Ising model on the square lattice, with J₁, J₂, J₃ and Y

The infinite square lattice consists of the integer points (x, y), with metric R² = x² + y². Each site has a spin σ = ±1, and H = Σ J σᵢσⱼ + Σ Y σᵢσⱼσₖσₗ, counting each pair once, with couplings labelled by symmetry class. Y acts on every image of the parallelogram (−1,0), (0,0), (0,1), (1,1) (4 per site).

class | R² | example | pairs per site
1 | 1 | (0,0) to (1,0) | 2
2 | 2 | (0,0) to (1,1) | 2
3 | 4 | (0,0) to (2,0) | 2

Bound the ground-state energy per site, E₀, for (J₁, J₂, J₃, Y) = (−12, 5, 2, 1), (8, 4, 1, 1), (3, 2, −1, 1), (−3, −1, 1, 1) and (3, −1, 3, −1).

With spatial averages C = ⟨σᵢσⱼ⟩ and U = ⟨σᵢσⱼσₖσₗ⟩, the energy per site is E = 2J₁C₁ + 2J₂C₂ + 2J₃C₃ + 4YU. An inequality that holds in every state of a small cluster can be averaged over all the cluster's symmetry images. That makes it a linear constraint on these moments in any configuration, periodic or not. Below, a, b, c, … are the values on a cluster's sites, in order, and brackets give the classes of their pairs. Each step adds a constraint that the last optimum violates, and minimizes E again. The steps were picked from a wider search, with the final certificate known.

For (−12, 5, 2, 1), E = −24C₁ + 10C₂ + 4C₃ + 4U. Term by term, E ≥ −42 at the moments (C₁, C₂, C₃, U) = (1, −1, −1, −1).
On the right triangle a (0,0), b (1,0), c (0,1) [ab, ac in class 1; bc in 2], ⟨(b+c−a)²⟩ = 3 − 4C₁ + 2C₂ ≥ 1, as the sum is odd, so L₁ = 1 − 2C₁ + C₂ ≥ 0. It was −2 at the last optimum; now linear programming gives E ≥ −22 at (1, 1, −1, −1).
On the straight row a (0,0), b (1,0), c (2,0) [ab, bc in 1; ac in 3], (a−b+c)² ≥ 1 gives L₂ = 1 − 2C₁ + C₃ ≥ 0. It was −2; now E ≥ −18 at (0, −1, −1, −1).
On (0,0), (2,0), (1,1) [ac, bc in 2; ab in 3], (a+b+c)² ≥ 1 gives L₃ = 1 + 2C₂ + C₃ ≥ 0. It was −2; now E ≥ −50/3 at (1/3, −1/3, −1/3, −1).
On the parallelogram a (−1,0), b (0,0), c (0,1), d (1,1), add these lines, whose means follow the arrows:
  −(ab + cd) → −2C₁
  abcd → U
Over 2⁴ states the least sum is −1, so L₄ = 1 − 2C₁ + U ≥ 0. It was −2/3; now E ≥ −14 at (1/3, −1/3, −1/3, −1/3).
On the centred square a (0,−1), b (−1,0), c (0,0), d (1,0), e (0,1) [ac, bc, cd, ce in 1; ab, ad, be, de in 2; ae, bd in 3], ⟨(a+b−c+d+e)²⟩ = 5 − 8C₁ + 8C₂ + 4C₃ ≥ 1, so L₅ = 1 − 2C₁ + 2C₂ + C₃ ≥ 0. It was −2/3; now E ≥ −12 at (1/2, 0, 0, 0).
The certificate is E + 12 = 4L₁ + L₂ + 4L₄ + 3L₅, in which no term is negative. From above, a search of periodic cells suggests σ = −1 only where y ≡ 0, 1 mod 4 (4-site cell). Per cell 2 of 8, 4 of 8 and 4 of 8 pairs are antiparallel, which matches the optimum, so E₀ = −12.
Relative to the ordering energy (a uniformly random configuration’s energy minus this one’s), 12, the gap went 250%, 83%, 50%, 39%, 17%, 0, and dropping one constraint reopens it to 33% (L₁), 17% (L₂), 33% (L₄) or 17% (L₅). For general couplings the multipliers are −J₁ − 2J₃ − 4Y on L₁, (2J₃ − J₁ − 2J₂ − 4Y)/2 on L₂, 4Y on L₄ and (J₁ + 2J₂ + 2J₃ + 4Y)/2 on L₅. Varying Y alone, the proof holds for 0 ≤ Y ≤ 3/2.

For (8, 4, 1, 1), E = 16C₁ + 8C₂ + 2C₃ + 4U. With L₁ to L₅, E ≥ −26 at (−1, −1, 1, −1).
On the sites of L₁, (a+b+c)² ≥ 1 gives L₆ = 1 + 2C₁ + C₂ ≥ 0. It was −2; now E ≥ −14 at (−1, 1, −1, −1).
On the sites of L₂, (a+b+c)² ≥ 1 gives L₇ = 1 + 2C₁ + C₃ ≥ 0. It was −2; now E ≥ −38/3 at (−1/3, −1/3, −1/3, −1).
On the sites of L₄, add:
  ab + cd → 2C₁
  abcd → U
Over 2⁴ states the least sum is −1, so L₈ = 1 + 2C₁ + U ≥ 0. It was −2/3; now E ≥ −10 at (−1/3, −1/3, −1/3, −1/3).
On the sites of L₅, ⟨(a+b+c+d+e)²⟩ = 5 + 8C₁ + 8C₂ + 4C₃ ≥ 1, so L₉ = 1 + 2C₁ + 2C₂ + C₃ ≥ 0. It was −2/3, but (0, −1, 1, −1) still reaches −10.
On the sites of L₄, add:
  ac + bd → 2C₂
  abcd → U
Over 2⁴ states the least sum is −1, so L₁₀ = 1 + 2C₂ + U ≥ 0. It was −2; now E ≥ −26/3 at (−1/3, −1/3, 1/3, −1/3).
On a (0,0), b (1,0), c (2,0), d (0,1), e (1,1), add:
  ab + ad + be + de → 4C₁
  ae + bd → 2C₂
  −ac → −C₃
  bcde → U
Over 2⁵ states the least sum is −2, so L₁₁ = 2 + 4C₁ + 2C₂ − C₃ + U ≥ 0. It was −2/3; now E ≥ −8 at (−1/2, 0, 0, 0).
The certificate is E + 8 = 3L₈ + 3L₉ + L₁₁. Take σ = −1 only where 2x + y ≡ 0, 1 mod 4 (4-site cell). Per cell 6 of 8, 4 of 8 and 4 of 8 pairs are antiparallel, which matches the optimum, so E₀ = −8.
Relative to the ordering energy, 8, the gap went 225%, 75%, 58%, 25%, 25%, 8.3%, 0, and dropping one constraint reopens it to 25% (L₈), 25% (L₉) or 8.3% (L₁₁). The simpler choice of σ = −1 only where x + y ≡ 0 mod 2 (2-site √2×√2 cell) has moments (−1, 1, 1, 1), so the certificate's nonzero term is L₉ = 2, and it lies 3·2 = 6 above the lower bound.

For (3, 2, −1, 1), E = 6C₁ + 4C₂ − 2C₃ + 4U. With L₁ to L₁₁, E ≥ −6 at (0, 0, 1, −1).
The certificate is E + 6 = (1/2)L₁₀ + (3/2)L₁₁ + (1/2)(1 − C₃) + 2(1 + U). Take σ = −1 only at (0,0), with periods (2,0), (0,2) (4-site 2×2 cell). Per cell 4 of 8, 4 of 8 and 0 of 8 pairs are antiparallel, which matches the optimum, so E₀ = −6.
Relative to the ordering energy, 6, dropping one constraint reopens the gap to 11% (L₁₁). Dropping just L₁₀ costs nothing. As C₂ = (1/2)L₁₀ − (1/2)(1 + U), any configuration within ε of E₀ has −(1/4)ε ≤ C₂ ≤ ε.

For (−3, −1, 1, 1), E = −6C₁ − 2C₂ + 2C₃ + 4U. With L₁ to L₁₁, E ≥ −8 at (0, 1, −1, −1).
On the sites of L₃, (a+b−c)² ≥ 1 gives L₁₂ = 1 − 2C₂ + C₃ ≥ 0. It was −2; now E ≥ −6 at (0, 0, −1, −1).
The certificate is E + 6 = L₂ + 2L₄ + L₁₂ + 2(1 + U). Take σ = −1 only at (0,0), (1,1), (1,2), (0,3), with periods (2,2), (2,−2) (8-site 2√2×2√2 cell). Per cell 8 of 16, 8 of 16 and 16 of 16 pairs are antiparallel, which matches the optimum, so E₀ = −6.
Relative to the ordering energy, 6, the gap went 33%, 0, and dropping one constraint reopens it to 67% (L₄) or 33% (L₁₂). Dropping just L₂ costs nothing. For general couplings the multipliers are J₂ + 2J₃ on L₂, −J₁ − J₂ − 2J₃ on L₄, −J₂ on L₁₂ and J₁ + J₂ + 2J₃ + 4Y on (1 + U). Varying J₂ alone, the proof holds for −2 ≤ J₂ ≤ 0.

For (3, −1, 3, −1), E = 6C₁ − 2C₂ + 6C₃ − 4U. With L₁ to L₁₂, E ≥ −10 at (0, 0, −1, 1).
The certificate is E + 10 = 3L₇ + L₁₂ + 2(1 + C₃) + 4(1 − U). Take σ = −1 only where x − y ≡ 0, 1 mod 4 (4-site cell). Per cell 4 of 8, 4 of 8 and 8 of 8 pairs are antiparallel, which matches the optimum, so E₀ = −10.
Relative to the ordering energy, 10, dropping one constraint reopens the gap to 6.7% (L₇) or 20% (L₁₂). The simpler choice of σ = −1 only where x + y ≡ 0 mod 2 (2-site √2×√2 cell) has moments (−1, 1, 1, 1), so the certificate's nonzero term is 1 + C₃ = 2, and it lies 2·2 = 4 above the lower bound.

The searches whose results were kept took 0.7 s.